A one-dimensional cluster ABCD with contact forces

The real line holds one particle A of mass 2, one particle B of mass 2, one particle C of mass 5 and a fixed centre D. H = Σpᵢ²/2mᵢ + Σgᵢⱼδ(xᵢ − xⱼ) over six pairs (ħ = 1), where g(AB) = −1, g(AC) = 0, g(AD) = −1, g(BC) = 1, g(BD) = −1 and g(CD) = −4. Is ABCD stable, and where is the bottom E of its spectrum?

Decimal bounds, including those on the margin of stability, are rounded outwards (lower ones down, upper ones up). Percentages come from the printed bounds.

A pair of reduced mass μ has the cusp exp(−κ|x|), with κ = −μg: κ(AB) = 1 × 1 = 1, κ(AC) = 0 × 10/7 = 0, κ(AD) = 1 × 2 = 2, κ(BC) = −1 × 10/7 = −10/7, κ(BD) = 1 × 2 = 2 and κ(CD) = 4 × 5 = 20. So AB is bound at −½ × 1 × 1 = −1/2, AD is bound at −½ × 2 × 1 = −1, BD is bound at −½ × 2 × 1 = −1 and CD is bound at −½ × 20 × 4 = −40.

Share each particle's kinetic energy equally among its attractive pairs (two for A, two for B, one for C), which then have reduced masses μ(AB) = 2, μ(AD) = 4, μ(BD) = 4 and μ(CD) = 5. Dropping the BC repulsion leaves E ≥ −Σμg²/2 = −45.

Barta: E is at least the least Hψ/ψ of any positive ψ. The product ψ of the six cusps cancels every δ, and decays in each gap at the rate a = Σκ of the pairs spanning it. With vᵢ = −∂ᵢ ln ψ/mᵢ, the twelve orderings up to reflection have
ordering | a | v | Hψ/ψ = −Σ½mv² | probability, rounded to sum to 1
ABCD | 3, 18/7, 24 | −3/2, 3/14, −30/7, 0 | −675/14 | 0.0909
ABDC | 3, 18/7, 130/7 | −3/2, 3/14, 0, 26/7 | −515/14 | 0.1174
ACBD | 3, 151/7, 24 | −3/2, −26/7, −17/14, 0 | −535/14 | 0.0108
ACDB | 3, 151/7, 11/7 | −3/2, −26/7, 0, 11/14 | −523/14 | 0.1654
ADBC | 3, 23, 130/7 | −3/2, 0, 31/14, 26/7 | −583/14 | 0.0131
ADCB | 3, 23, 11/7 | −3/2, 0, 30/7, 11/14 | −683/14 | 0.1552
BACD | 11/7, 18/7, 24 | −11/14, −1/2, −30/7, 0 | −655/14 | 0.1735
BADC | 11/7, 18/7, 130/7 | −11/14, −1/2, 0, 26/7 | −495/14 | 0.2242
BCAD | 11/7, 23, 24 | −11/14, −30/7, −1/2, 0 | −655/14 | 0.0194
BDAC | 11/7, 151/7, 130/7 | −11/14, 0, 3/2, 26/7 | −523/14 | 0.0267
CABD | 130/7, 151/7, 24 | −26/7, −3/2, −17/14, 0 | −535/14 | 0.0018
CBAD | 130/7, 23, 24 | −26/7, −31/14, −1/2, 0 | −555/14 | 0.0016
The least value, in ADCB, proves E ≥ −683/14 ≥ −48.7858. The probabilities go as 1/Πa, and averaging with their unrounded values gives E ≤ −41.4906.

The v need not be a gradient. Squaring ∂ᵢ + mᵢvᵢ proves E ≥ −max Σ½mv² whenever the separation speeds of two neighbours, before and after their exchange, add up to at least −2g: 2 for AB, 0 for AC, 2 for AD, −2 for BC, 2 for BD and 8 for CD. The centre D keeps v = 0. The optimum rounds to this, with v reversed and negated in mirror images.
ordering | v | Σ½mv²
ABCD | −1.24, 0.4, −4.01, 0 | 41.89785
ABDC | −1.37, 0.25, 0, 3.99 | 41.73965
ACBD | −1.58, −3.86, −1.45, 0 | 41.8479
ACDB | −1.27, −4, 0, 0.55 | 41.9154
ADBC | −1.39, 0, 2.25, 3.73 | 41.77685
ADCB | −1.2, 0, 4, 0.52 | 41.7104
BACD | −1.11, −0.75, −4, 0 | 41.7946
BADC | −1.12, −0.74, 0, 4 | 41.802
BCAD | −0.57, −4.05, −0.8, 0 | 41.97115
BDAC | −0.7, 0, 1.26, 3.99 | 41.87785
CABD | −3.87, −1.59, −1.3, 0 | 41.66035
CBAD | −3.8, −2.32, −0.61, 0 | 41.8545
In ADCB, for instance, AD has 1.2 + 0.8 = 2 with DACB, DC has 4 + 4 = 8 with ACDB and CB has −3.48 + 1.48 = −2 with ADBC. Hence E ≥ −41.97115.

For an upper bound, let the rate in a gap depend freely on the two groups that it separates: a = 2.7 for A–BCD, 1.5 for B–ACD, 19.7 for C–ABD, 23.1 for D–ABC, 2.7 for AB–CD, 22.3 for AC–BD and 21.9 for AD–BC.
ordering | probability | v | Σ½mv² | contacts Σga
ABCD | 0.0941 | −1.35, 0, −4.08, 0 | 43.44 | −2.7 + 2.7 − 92.4 = −92.4
ABDC | 0.1104 | −1.35, 0, 0, 3.94 | 40.63 | −2.7 − 2.7 − 78.8 = −84.2
ACBD | 0.0114 | −1.35, −3.92, −0.4, 0 | 40.40 | 22.3 − 23.1 = −0.8
ACDB | 0.1755 | −1.35, −3.92, 0, 0.75 | 40.80 | −89.2 − 1.5 = −90.7
ADBC | 0.0136 | −1.35, 0, 1.1, 3.94 | 41.84 | −2.7 − 21.9 + 19.7 = −4.9
ADCB | 0.1787 | −1.35, 0, 4.08, 0.75 | 44.00 | −2.7 − 87.6 + 1.5 = −88.8
BACD | 0.1694 | −0.75, −0.6, −4.08, 0 | 42.54 | −1.5 − 92.4 = −93.9
BADC | 0.1987 | −0.75, −0.6, 0, 3.94 | 39.73 | −1.5 − 2.7 − 78.8 = −83
BCAD | 0.0209 | −0.75, −4.08, −0.6, 0 | 42.54 | 1.5 − 23.1 = −21.6
BDAC | 0.0241 | −0.75, 0, 1.3, 3.94 | 41.06 | −1.5 − 22.3 = −23.8
CABD | 0.0016 | −3.94, −1.3, −0.4, 0 | 40.66 | −22.3 − 23.1 = −45.4
CBAD | 0.0016 | −3.94, −1.1, −0.6, 0 | 40.38 | 19.7 − 21.9 − 23.1 = −25.3
The unrounded entries give E ≤ −41.6597, and sums of 3, 8 and 24 such functions give −41.6862, −41.7039 and −41.7162 (1.1 s).

Against E ≤ −41.7162, relative gaps are 7.9% for shared kinetic energy, 17% for Barta and 0.23% for the unrounded v, whose bound is −41.8130 (30 ms). Dropping the BC repulsion lowers that to −43.377. Uncertified, the optimum's multipliers (and the trial state) give probability 0.212 (0.195) to ADCB, 0.199 (0.186) to ACDB and 0.151 (0.185) to BADC, the trial state's three likeliest orderings, while ⟨δ⟩ is 1.31 (1.20) for AB, 2.01 (1.95) for AC, 2.22 (2.15) for AD, 0.88 (1.02) for BC, 1.06 (1.17) for BD and 19.98 (19.99) for CD.

The same bound on the fragments gives thresholds of −41 for B + ACD, −81/2 for AB + CD, at least −40.0086 for A + BCD, at least −3.3800 for C + ABD, −1 for AC + BD, −1 for AD + BC and at least −0.5001 for D + ABC. So ABCD is stable, by at least 0.7162 and at most 0.8130, against B + ACD.